An electron in an orthorhombic nanocrystal with 16 facets

In nm, the crystal is cut out by x ≤ 3, y ≤ 3, x + z ≤ 6 and x + y + z ≤ 7, with their images under all sign changes. Bound the lowest eigenvalue λ of the continuum −∇² with hard walls, and the confinement energy 38.1λ/m meV for an effective mass of m = 0.25 electron masses.

Bounds are rounded outwards (lower ones down, upper ones up). Gaps, percentages and energies in meV come from the printed bounds.

facet | copies | corners | area | distance from (0, 0, 0) | copies×area/distance
x = 3 | 2 | (3, −3, −1), (3, −1, −3), (3, 1, −3), (3, 3, −1), (3, 3, 1), (3, 1, 3), (3, −1, 3), (3, −3, 1) | 28 | 3 | 56/3
y = 3 | 2 | (−3, 3, −1), (−3, 3, 1), (0, 3, 4), (3, 3, 1), (3, 3, −1), (0, 3, −4) | 30 | 3 | 20
x + z = 6 | 4 | (3, −1, 3), (3, 1, 3), (0, 1, 6), (0, −1, 6) | 6√2 | 3√2 | 8
x + y + z = 7 | 8 | (3, 1, 3), (3, 3, 1), (0, 3, 4), (0, 1, 6) | 6√3 | 7√3/3 | 144/7

The volume is 56 + 60 + 48 + 112 = 276, and a ball of that volume has a lower level (Faber–Krahn), so λ ≥ 0.6049. A trial state that is constant on scaled copies of the surface gives λ ≤ π²Σ(area/distance)/(3×volume) ≈ π²×67.238/(3×276.00), at most 0.8015.

The section at height z or −z has the area S = 36 for 0 ≤ z ≤ 1, 34 + 4z − 2z² for 1 ≤ z ≤ 3, 64 − 12z for 3 ≤ z ≤ 4 and 96 − 28z + 2z² for 4 ≤ z ≤ 6. By Faber–Krahn in the plane it costs at least V = (2.4048255…)²π/S, so the lowest level of −f″ + Vf is a lower bound. With each slab's least V, integrate −f″ + Vf = 0.629f downwards from f(6) = 0:

down to z | largest S | V ≥ | −f′/f
5.6 | 1.920 | 9.46 | 3.58
5.2 | 4.480 | 4.05 | 2.14
4.8 | 7.680 | 2.36 | 1.55
4.4 | 11.52 | 1.57 | 1.20
4 | 16.00 | 1.13 | 0.951
3.6 | 20.80 | 0.873 | 0.762
3.2 | 25.60 | 0.709 | 0.609
2.8 | 29.52 | 0.615 | 0.485
2.4 | 32.08 | 0.566 | 0.385
2 | 34.00 | 0.534 | 0.300
1.6 | 35.28 | 0.514 | 0.227
1.2 | 35.92 | 0.505 | 0.162
0.8 | 36.00 | 0.504 | 0.105
0.4 | 36.00 | 0.504 | 0.052
0 | 36.00 | 0.504 | 0.0018

With no node and f still growing at the middle, λ ≥ 0.629. Among states even under x → −x, y → −y and z → −z, Liu's Crouzeix–Raviart bound (11715 faces) puts the first two levels above 0.657 and 1.48. Given the second, Lehmann–Goerisch turns each Ritz upper bound into a lower one, here with polynomials on 74 tetrahedra:

degree | functions | lower | upper | gap/upper | time
2 | 98 | 0.685 | 0.700 | 2.1% | 20 ms
3 | 329 | 0.69182 | 0.69252 | 0.10% | 50 ms
4 | 780 | 0.69210 | 0.69223 | 0.019% | 0.1 s
6 | 2638 | 0.692164 | 0.692181 | 0.0025% | 0.7 s

With 0.692164 ≤ λ ≤ 0.692181, the energy is 105.485 to 105.489 meV, of which Faber–Krahn proves 87% and the slices 91%. The lowest level that is odd under x → −x lies in [1.55840, 1.55897], by the same method, so it is 132.01 to 132.11 meV higher. The lowest level that is odd under y → −y lies in [1.54998, 1.55038], by the same method, so it is 130.72 to 130.80 meV higher. The lowest level that is odd under z → −z lies in [1.09181, 1.09220], by the same method, so it is 60.903 to 60.966 meV higher.